A lower bound worked in full for bromoborane (H₂BBr), (4e, 4o)

The model geometry is planar C2v, with these bond lengths in Å: B–Br 1.89; each B–H 1.20. Angle: H1–B–H2 124°. H is the Coulomb Hamiltonian of 4 electrons in the 4 natural orbitals of a ¹A₁ CASSCF/def2-SVP solution, with 19 inner orbitals (10 a₁, 1 a₂, 3 b₁, 5 b₂) kept full.

Orbitals (C2v labels; main atomic weights; outer means beyond the valence shells):
1 (b₁): Br 4pπ
2 (a₁): σ(B–Br); Br 4p 69%, B 2p 16%
3 (a₁), 4 (b₁): partly outer

With E_pq = Σ_σ a†_pσ a_qσ, and leaving out the constant energy of the nuclei and inner orbitals, H = Σ h_pq E_pq + ½ Σ (pq|rs)(E_pq E_rs − δ_qr E_ps). The integrals below, rounded to whole millihartrees (mEh), define this finite model, whose lower bounds say nothing about the continuum. Those not related to them by permutation symmetry are zero.
h₁₁ = −1638, h₂₂ = −1767, h₃₃ = −1143, h₄₄ = −1085, h₁₄ = −69, h₂₃ = −51
(11|11) = 436, (22|22) = 460, (33|33) = 461, (44|44) = 411, (11|22) = 393, (11|33) = 395, (11|44) = 390, (22|33) = 447, (22|44) = 411, (33|44) = 407
(12|12) = 26, (13|13) = 37, (14|14) = 74, (23|23) = 112, (24|24) = 63, (34|34) = 19
(11|14) = 33, (11|23) = 18, (12|13) = −3, (12|24) = 8, (12|34) = 11, (13|24) = −15, (13|34) = −1, (14|22) = 21, (14|23) = 62, (14|33) = 9, (14|44) = 15, (22|23) = 10, (23|33) = −9, (23|44) = −4, (24|34) = −2

Enclose its lowest singlet energy E by a trial state and a certificate short enough to check.

Energy bounds are rounded outwards (lower ones down, upper ones up), and floors on eigenvalues and the certificate's constant are rounded down. Gaps come from the printed energies.

The determinant Φ with occupations |2200⟩ has E₀ = 2h₁₁ + 2h₂₂ + (11|11) + (22|22) + 4(11|22) − 2(12|12) = −4394. These orthogonal functions have its spin:
E₃₂E₄₁Φ, with squared norm 4 and coupling to Φ −2(13|24) + 4(14|23) = 278
E₃₂²Φ/2, with coupling to Φ (23|23) = 112, lies −2h₂₂ + 2h₃₃ − (22|22) + (33|33) − 4(11|22) + 4(11|33) + 2(12|12) − 2(13|13) = 1235 above it
E₄₁²Φ/2, with coupling to Φ (14|14) = 74
E₄₂²Φ/2, with coupling to Φ (24|24) = 63
E₃₁²Φ/2, with coupling to Φ (13|13) = 37
On Φ and these, H − E₀ has the lower triangle [0; 278, 5270; 112, 226, 1235; 74, 226, 0, 1079; 63, 8, 19, 26, 1207; 37, 8, 26, 19, 0, 1059]. The coefficients 1, −0.05, −0.08, −0.06, −0.05, −0.03 give E ≤ −4394 − 30.4568/1.0234 ≤ −4423.76. Full CI, which is numerically exact, gives E ≤ −4424.483, so the correlation energy E₀ − E is 30.483 mEh.

On 4 electrons, H is a sum over pairs of K = (h + h′)/3 + v, where h and h′ act on the pair's two electrons and v is their repulsion. A singlet has on average 3 singlet and 3 triplet pairs. Each costs at least K's lowest eigenvalue for its spin (the D condition). The normalized pair 11 has 2×(−1638)/3 + 436 = −656.0, and 12 has (−1638 − 1767)/3 + 393 ± 26. Here are K's blocks, as rounded lower triangles, each with a floor on its eigenvalues that was proved by exact elimination.
Singlet 11, 14, 22, 23, 33, 44: [−656.0; 14.1, −443.7; 26.0, 11.3, −718.0; −4.2, −4.0, −9.9, −411.0; 37.0, −1.4, 112.0, −36.8, −301.0; 74.0, −11.3, 63.0, −2.8, 19.0, −312.3] ≥ −754.5
Singlet 12, 13, 24, 34: [−716.0; −2.0, −495.0; 6.0, 73.0, −476.7; 47.0, −15.0, −23.0, −316.7] ≥ −721.9
Triplet 12, 13, 24, 34: [−768.0; 4.0, −569.0; 10.0, −51.0, −602.7; −77.0, 13.0, −19.0, −354.7] ≥ −782.5
Triplet 14, 23: [−591.7; 26.0, −635.0] ≥ −647.2
So E ≥ −3×754.5 − 3×782.5 = −4611.0, a gap of 612% of the correlation energy.

Holes give the Q condition. The full shell has the Fock elements F₁₁ = −1638 + 436 + 2×393 − 26 + 2×395 − 37 + 2×390 − 74 = 1017, F₂₂ = −1767 + 460 + 2×393 − 26 + 2×447 − 112 + 2×411 − 63 = 994, F₃₃ = −1143 + 461 + 2×395 − 37 + 2×447 − 112 + 2×407 − 19 = 1648, F₄₄ = −1085 + 411 + 2×390 − 74 + 2×411 − 63 + 2×407 − 19 = 1586, F₁₄ = 32 and F₂₃ = −17, and the energy tr(h + F) = −388. Its 4 holes have −F for h and the same repulsion, and form 3 singlet and 3 triplet pairs.
Singlet 11, 14, 22, 23, 33, 44: [−242.0; 31.6, −403.7; 26.0, 11.3, −202.7; −4.2, −4.0, 22.2, −321.7; 37.0, −1.4, 112.0, −4.7, −637.7; 74.0, 6.1, 63.0, −2.8, 19.0, −646.3] ≥ −668.4
Singlet 12, 13, 24, 34: [−251.3; 20.7, −456.3; 18.3, 73.0, −386.0; 47.0, −2.7, −0.3, −652.0] ≥ −657.6
Triplet 12, 13, 24, 34: [−303.3; 26.7, −530.3; −2.3, −51.0, −512.0; −77.0, 0.7, 3.7, −690.0] ≥ −705.1
Triplet 14, 23: [−551.7; 26.0, −545.7] ≥ −574.9
So E ≥ −388 − 3×668.4 − 3×705.1 = −4508.5, a gap of 276%.

Subtracting squares first does better. Let γ_pq = ⟨E_pq⟩ and Γ_pq,rs = Σ_στ ⟨a†_pσ a†_qτ a_sτ a_rσ⟩ = Γ_qp,sr = Γ_rs,pq in a real state, so that ⟨H⟩ = Σ h_pq γ_pq + ½ Σ (pr|qs) Γ_pq,rs. ‖B‖² is ⟨B†B⟩ summed over any spin components, P†_pq = a†_p↑a†_q↓ + a†_q↑a†_p↓ (one term if p = q), and σ_pq = a†_p σ a_q with Pauli's matrices.
s₁ = ‖E₂₃ + 0.8E₁₄ + 0.17E₃₂ + 0.15E₄₁‖² = 0.0225γ₁₁ + 0.0289γ₂₂ + γ₃₃ + 0.64γ₄₄ + 0.6625Γ₁₄,₄₁ + 1.0289Γ₂₃,₃₂ + 0.24Γ₁₁,₄₄ + 0.572Γ₁₂,₄₃ + 1.651Γ₁₃,₄₂ + 0.34Γ₂₂,₃₃
s₂ = ‖P†₁₂ + 0.22P†₁₃ + 0.16P†₂₄‖² = 2.148 − 1.0484γ₁₁ − 1.0256γ₂₂ − 0.0484γ₃₃ − 0.0256γ₄₄ − 0.32γ₁₄ − 0.44γ₂₃ + Γ₁₂,₁₂ + Γ₁₂,₂₁ + 0.0484Γ₁₃,₁₃ + 0.0484Γ₁₃,₃₁ + 0.0256Γ₂₄,₂₄ + 0.0256Γ₂₄,₄₂ + 0.44Γ₁₂,₁₃ + 0.32Γ₁₂,₂₄ + 0.44Γ₁₂,₃₁ + 0.32Γ₁₂,₄₂ + 0.0704Γ₁₃,₂₄ + 0.0704Γ₁₃,₄₂
s₃ = ‖P†₁₁ + 0.8P†₂₂ + 0.11P†₃₃ + 0.1P†₄₄‖² = 1.6621 − γ₁₁ − 0.64γ₂₂ − 0.0121γ₃₃ − 0.01γ₄₄ + 0.5Γ₁₁,₁₁ + 0.32Γ₂₂,₂₂ + 0.00605Γ₃₃,₃₃ + 0.005Γ₄₄,₄₄ + 0.8Γ₁₁,₂₂ + 0.11Γ₁₁,₃₃ + 0.1Γ₁₁,₄₄ + 0.088Γ₂₂,₃₃ + 0.08Γ₂₂,₄₄ + 0.011Γ₃₃,₄₄
s₄ = ‖E₂₁ + 0.8E₃₄ − 0.39E₁₂ − 0.25E₄₃‖² = γ₁₁ + 0.1521γ₂₂ + 0.0625γ₃₃ + 0.64γ₄₄ + 1.1521Γ₁₂,₂₁ + 0.7025Γ₃₄,₄₃ − 0.78Γ₁₁,₂₂ + 1.795Γ₁₃,₂₄ − 1.124Γ₁₄,₂₃ − 0.4Γ₃₃,₄₄
s₅ = ‖P†₁₁ + 0.45P†₁₄‖² = 1.405 − 1.2025γ₁₁ − 0.2025γ₄₄ − 0.9γ₁₄ + 0.5Γ₁₁,₁₁ + 0.2025Γ₁₄,₁₄ + 0.2025Γ₁₄,₄₁ + 0.9Γ₁₁,₁₄
s₆ = ‖E₂₄ − 0.39E₁₃ + 0.08E₄₂ − 0.08E₃₁‖² = 0.0064γ₁₁ + 0.0064γ₂₂ + 0.1521γ₃₃ + γ₄₄ + 0.1585Γ₁₃,₃₁ + 1.0064Γ₂₄,₄₂ + 0.0624Γ₁₁,₃₃ − 0.2224Γ₁₂,₃₄ − 0.7928Γ₁₄,₃₂ + 0.16Γ₂₂,₄₄
s₇ = ‖σ₂₄ − 0.05σ₁₂ − 0.05σ₃₁ − 0.05σ₄₂‖² = 0.0075γ₁₁ + 0.015γ₂₂ + 3γ₄₄ − 0.005Γ₁₂,₁₂ − 0.0025Γ₁₂,₂₁ − 0.005Γ₁₃,₁₃ − 0.0025Γ₁₃,₃₁ − 2.005Γ₂₄,₂₄ − 1.0025Γ₂₄,₄₂ − 0.015Γ₁₁,₂₃ − 0.005Γ₁₂,₂₄ + 0.1Γ₁₂,₃₄ − 0.01Γ₁₂,₄₂ + 0.2Γ₁₂,₄₃ + 0.3Γ₁₄,₂₂ − 0.01Γ₁₄,₂₃ − 0.005Γ₁₄,₃₂ + 0.3Γ₂₂,₄₄
s₈ = ‖P†₂₂ − 0.8P†₁₁ + 0.07P†₃₃‖² = 1.6449 − 0.64γ₁₁ − γ₂₂ − 0.0049γ₃₃ + 0.32Γ₁₁,₁₁ + 0.5Γ₂₂,₂₂ + 0.00245Γ₃₃,₃₃ − 0.8Γ₁₁,₂₂ − 0.056Γ₁₁,₃₃ + 0.07Γ₂₂,₃₃
s₉ = ‖E₁₃ + 0.25E₄₃ − 0.19E₁₂ − 0.05E₄₂‖² = 0.0386γ₂₂ + 1.0625γ₃₃ − 0.405γ₂₃ + 0.0361Γ₁₂,₂₁ + Γ₁₃,₃₁ + 0.0025Γ₂₄,₄₂ + 0.0625Γ₃₄,₄₃ + 0.019Γ₁₂,₂₄ − 0.38Γ₁₂,₃₁ − 0.1Γ₁₂,₃₄ − 0.095Γ₁₃,₂₄ + 0.5Γ₁₃,₃₄ − 0.025Γ₂₄,₄₃

In ⟨H⟩ − 193s₁ − 40.6s₂ − 163.5s₃ − 80s₄ − 45.2s₅ − 151s₆ − 43s₇ − 55.2s₈ − 55s₉, these coefficients change:
constant: −2.148×40.6 − 1.6621×163.5 − 1.405×45.2 − 1.6449×55.2 ≥ −513.27
γ₁₁: −1638 − 0.0225×193 + 1.0484×40.6 + 163.5 − 80 + 1.2025×45.2 − 0.0064×151 − 0.0075×43 + 0.64×55.2 ≈ −1427.89
γ₂₂: −1767 − 0.0289×193 + 1.0256×40.6 + 0.64×163.5 − 0.1521×80 − 0.0064×151 − 0.015×43 + 55.2 − 0.0386×55 ≈ −1587
γ₃₃: −1143 − 193 + 0.0484×40.6 + 0.0121×163.5 − 0.0625×80 − 0.1521×151 + 0.0049×55.2 − 1.0625×55 ≈ −1418.19
γ₄₄: −1085 − 0.64×193 + 0.0256×40.6 + 0.01×163.5 − 0.64×80 + 0.2025×45.2 − 151 − 3×43 ≈ −1527.89
γ₁₄: −138 + 0.32×40.6 + 0.9×45.2 ≈ −84.33
γ₂₃: −102 + 0.44×40.6 + 0.405×55 ≈ −61.86
Γ₁₁,₁₁: 218 − 0.5×163.5 − 0.5×45.2 − 0.32×55.2 ≈ 95.99
Γ₁₂,₁₂: 393 − 40.6 + 0.005×43 ≈ 352.62
Γ₁₂,₂₁: 26 − 40.6 − 1.1521×80 + 0.0025×43 − 0.0361×55 ≈ −108.65
Γ₁₃,₁₃: 395 − 0.0484×40.6 + 0.005×43 ≈ 393.25
Γ₁₃,₃₁: 37 − 0.0484×40.6 − 0.1585×151 + 0.0025×43 − 55 ≈ −43.79
Γ₁₄,₁₄: 390 − 0.2025×45.2 ≈ 380.85
Γ₁₄,₄₁: 74 − 0.6625×193 − 0.2025×45.2 ≈ −63.02
Γ₂₂,₂₂: 230 − 0.32×163.5 − 0.5×55.2 = 150.08
Γ₂₃,₃₂: 112 − 1.0289×193 ≈ −86.58
Γ₂₄,₂₄: 411 − 0.0256×40.6 + 2.005×43 ≈ 496.18
Γ₂₄,₄₂: 63 − 0.0256×40.6 − 1.0064×151 + 1.0025×43 − 0.0025×55 ≈ −47.04
Γ₃₃,₃₃: 230.5 − 0.00605×163.5 − 0.00245×55.2 ≈ 229.38
Γ₃₄,₄₃: 19 − 0.7025×80 − 0.0625×55 ≈ −40.64
Γ₄₄,₄₄: 205.5 − 0.005×163.5 ≈ 204.68
Γ₁₁,₁₄: 66 − 0.9×45.2 = 25.32
Γ₁₁,₂₂: 26 − 0.8×163.5 + 0.78×80 + 0.8×55.2 = 1.76
Γ₁₁,₂₃: −6 + 0.015×43 ≈ −5.36
Γ₁₁,₃₃: 37 − 0.11×163.5 − 0.0624×151 + 0.056×55.2 ≈ 12.68
Γ₁₁,₄₄: 74 − 0.24×193 − 0.1×163.5 = 11.33
Γ₁₂,₁₃: 36 − 0.44×40.6 ≈ 18.14
Γ₁₂,₂₄: 16 − 0.32×40.6 + 0.005×43 − 0.019×55 ≈ 2.18
Γ₁₂,₃₁: −6 − 0.44×40.6 + 0.38×55 ≈ −2.96
Γ₁₂,₃₄: −30 + 0.2224×151 − 0.1×43 + 0.1×55 ≈ 4.78
Γ₁₂,₄₂: 42 − 0.32×40.6 + 0.01×43 ≈ 29.44
Γ₁₂,₄₃: 124 − 0.572×193 − 0.2×43 ≈ 5
Γ₁₃,₂₄: 22 − 0.0704×40.6 − 1.795×80 + 0.095×55 ≈ −119.23
Γ₁₃,₃₄: −2 − 0.5×55 = −29.5
Γ₁₃,₄₂: 124 − 1.651×193 − 0.0704×40.6 ≈ −197.5
Γ₁₄,₂₂: 16 − 0.3×43 = 3.1
Γ₁₄,₂₃: 22 + 1.124×80 + 0.01×43 = 112.35
Γ₁₄,₃₂: −30 + 0.7928×151 + 0.005×43 ≈ 89.93
Γ₂₂,₃₃: 112 − 0.34×193 − 0.088×163.5 − 0.07×55.2 ≈ 28.13
Γ₂₂,₄₄: 63 − 0.08×163.5 − 0.16×151 − 0.3×43 = 12.86
Γ₂₄,₄₃: −4 + 0.025×55 ≈ −2.63
Γ₃₃,₄₄: 19 − 0.011×163.5 + 0.4×80 ≈ 49.2
Sharing each, unrounded, among its equal moments gives new integrals, and a new K.
Singlet 11, 14, 22, 23, 33, 44: [−759.95; −1.97, −667.43; 1.76, 2.19, −757.84; −3.79, 101.14, −0.44, −641.31; 12.68, −1.41, 28.13, −27.31, −486.71; 11.33, 1.34, 12.86, −2.83, 49.20, −609.23] ≥ −761.21
Singlet 12, 13, 24, 34: [−760.99; −2.72, −599.23; 1.75, −158.37, −589.16; 4.89, −19.80, −15.62, −615.67] ≥ −761.19
Triplet 12, 13, 24, 34: [−543.70; 0.24, −511.65; 0.42, 39.13, −495.09; −0.11, −9.70, −13.00, −534.39] ≥ −543.73
Triplet 14, 23: [−541.40; 11.21, −468.15] ≥ −543.08
So E ≥ −513.27 − 3×761.21 − 3×543.73 = −4428.09, a gap of 12%, and with the short trial state −4428.09 ≤ E ≤ −4423.76.

What each square buys, with the weights optimized afresh each time:
square | E ≥ with those up to it | E ≥ with all but it
s₁ | −4551.0 | −4497.9
s₂ | −4527.5 | −4433.3
s₃ | −4518.5 | −4503.7
s₄ | −4477.9 | −4487.5
s₅ | −4452.5 | −4438.6
s₆ | −4443.5 | −4447.8
s₇ | −4439.2 | −4432.4
s₈ | −4435.4 | −4438.6
s₉ | −4428.0 | −4435.4

A semidefinite program over all squares of aa, a†a† and a†a (DQG) certifies −4425.172 (a gap of 2.3%, in 0.02 s). Adding T1 and T2′, the sums of two squares of cubic operators whose three-electron terms cancel, gives −4424.491 (a gap of 0.026%, in 0.05 s).